Contact forces on a line: energy bounds for AABB and AAABB with masses 1 : 1

Particles on a continuous line, at zero total momentum, have H = Σpᵢ²/2mᵢ − Σgᵢⱼ δ(xᵢ − xⱼ), with ħ = 1, masses m_A = 1 and m_B = 1, and couplings g_AA = 1, g_AB = 2 and g_BB = 0. Like particles are bosons. Bound the bottom E of the spectrum of AABB and AAABB, and test its stability.

Bounds given as decimals are rounded outwards (lower ones down, upper ones up), and decimal values of ε down. Percentages come from the printed numbers.

Pairs. If the kinetic energy is shared out as Σaᵢⱼpᵢⱼ², with pᵢⱼ conjugate to xᵢ − xⱼ, each attractive pair contributes at least −g²/4a. With μ the reduced mass, the naive a = 1/[2μ(N − 1)], for N particles, drops the pairs' overall motion, and Hall and Post's a = (mᵢ + mⱼ)/(2μΣm) does not. Their optimized version also mixes spectators' momenta into each pᵢⱼ (particles are numbered alphabetically). Percentages are gaps to the best upper bound, relative to its size.
For AABB, the attractive pairs AA and AB get a = (1/3, 1/3) and E ≥ −3/4 + 4 × (−3) = −51/4 (114%), or a = (1/2, 1/2) and E ≥ −1/2 + 4 × (−2) = −17/2 (43%). With p₁₂ = (p₁ − p₂)/2 and p₁₃ = (p₁ − p₃)/2 + (4/33)p₄, the shares can be a = (0.3525, 0.6474), rounded down, and E ≥ −6.888 (16%).
For AAABB, the attractive pairs AA and AB get a = (1/4, 1/4) and E ≥ 3 × (−1) + 6 × (−4) = −27 (132%), or a = (2/5, 2/5) and E ≥ 3 × (−5/8) + 6 × (−5/2) = −135/8 (45%). With p₁₂ = (p₁ − p₂)/2 and p₁₄ = (p₁ − p₄)/2 − (2/63)(p₂ + p₃) + (4/63)p₅, the shares can be a = (0.2709, 0.5248), rounded down, and E ≥ −14.21 (22%).

Orderings. Cut space into the orderings of the particles, and split each contact's g into shares y and y′ for the two orderings that meet there. In one ordering, give the particles numbers u that step up by y from left to right. Completing the squares |∂ᵢΨ + 2mᵢuᵢΨ|², with Σmu shifted to 0, absorbs those shares and leaves the energy ε = −2[Σmu² − (Σmu)²/Σm], so E ≥ min ε. One choice is y = g/2. Another is Barta's, 2mᵢuᵢ = −∂ᵢ ln ψ for ψ = exp(−Σκᵢⱼ|xᵢ − xⱼ|) with κ = μg, and then ε is ψ's local energy. Mirror images are counted together.
For AABB, κ = 1/2 (AA), 1 (AB) and 0 (BB).
ordering | ε for y = g/2 | 2mu from ψ | its ε
AABB | −27/8 | −5/2, −3/2, 2, 2 | −33/4
ABAB | −10 | −5/2, 0, 1/2, 2 | −21/4
ABBA | −4 | −5/2, 0, 0, 5/2 | −25/4
BAAB | −13/2 | −2, −1/2, 1/2, 2 | −17/4
Halving is limited by ABAB, where u = (0, 1, 2, 3) and E ≥ −2[14 − 6²/4] = −10 (68%). Barta's choice is limited by AABB, and gives E ≥ −33/4 (39%).
For AAABB, κ = 1/2 (AA), 1 (AB) and 0 (BB).
ordering | ε for y = g/2 | 2mu from ψ | its ε
AAABB | −32/5 | −3, −2, −1, 3, 3 | −16
AABAB | −82/5 | −3, −2, 1, 1, 3 | −12
AABBA | −38/5 | −3, −2, 1, 1, 3 | −12
ABAAB | −73/5 | −3, −1, 0, 1, 3 | −10
ABABA | −20 | −3, −1, 0, 1, 3 | −10
BAAAB | −10 | −3, −1, 0, 1, 3 | −10
Halving is limited by ABABA, where u = (0, 1, 2, 3, 4) and E ≥ −2[30 − 10²/5] = −20 (72%). Barta's choice is limited by AAABB, and gives E ≥ −16 (38%).

Best shares. Maximizing min ε, with y + y′ ≥ g at each contact, is a convex problem, whose solution is rounded here. The last column compares its multipliers with the orderings' probabilities in the best one-term trial state, each rounded so that they add up to 1. For AABB:
ordering | y | ε | probability
AABB | 0.5, 1.446, 0 | −6.003 | 0.304 / 0.266
ABAB | 1.051, 0.554, 0.775 | −6.010 | 0.351 / 0.365
ABBA | 1.225, 0, 1.225 | −6.003 | 0.161 / 0.160
BAAB | 0.949, 0.5, 0.949 | −6.001 | 0.184 / 0.209
So E ≥ −6.010, and with six decimals in y, E ≥ −6.005 (0.84%, 0.06 s).
For AAABB:
ordering | y | ε | probability
AAABB | 0.5, 0.5, 1.61, 0 | −11.69 | 0.173 / 0.147
AABAB | 0.5, 1.216, 0.39, 0.873 | −11.69 | 0.202 / 0.195
AABBA | 0.5, 1.389, 0, 1.127 | −11.69 | 0.197 / 0.202
ABAAB | 0.865, 0.784, 0.5, 1.014 | −11.69 | 0.216 / 0.228
ABABA | 0.986, 0.611, 0.611, 0.986 | −11.70 | 0.108 / 0.118
BAAAB | 1.135, 0.5, 0.5, 1.135 | −11.70 | 0.104 / 0.110
So E ≥ −11.70, and with six decimals in y, E ≥ −11.687 (0.46%, 0.03 s).

Upper bounds. The state exp(−Σ c × gap between neighbours) is continuous if each rate c depends only on the two groups that the gap separates, and an ordering then has weight Π1/c, as does its mirror image.
For AABB, ψ has c = 5/2 (A|ABB), 2 (B|AAB), 4 (AA|BB) and 5/2 (AB|AB), and the weighted mean of its ε gives E ≤ −5.872. Rates (2.4, 2.1, 3.7, 2.7) give −5.929, and a sum of six such terms gives −5.955 (1.3 s).
For AAABB, ψ has c = 3 (A|AABB), 3 (B|AAAB), 5 (AA|ABB), 4 (AB|AAB) and 6 (BB|AAA), and the weighted mean of its ε gives E ≤ −358/31. Rates (3, 3.1, 4.9, 4.2, 5.6) give −11.608, and a sum of six such terms gives −11.633 (1.8 s).

Result. The same method bounds the fragments, whose energies are the break-up thresholds. For AABB, −6.005 ≤ E ≤ −5.955. The thresholds obey E(AAB) ≥ −2.873, E(ABB) ≥ −2.144, E(AB) + E(AB) ≥ −2.000 and E(BB) + E(AA) ≥ −0.250, so AABB is stable by at least 3.0. For AAABB, −11.687 ≤ E ≤ −11.633. The thresholds obey E(AABB) ≥ −6.005, E(AAAB) ≥ −5.860, E(AAB) + E(AB) ≥ −3.873 and E(ABB) + E(AA) ≥ −2.394, and the rest are no lower than the last, so AAABB is stable by at least 5.6.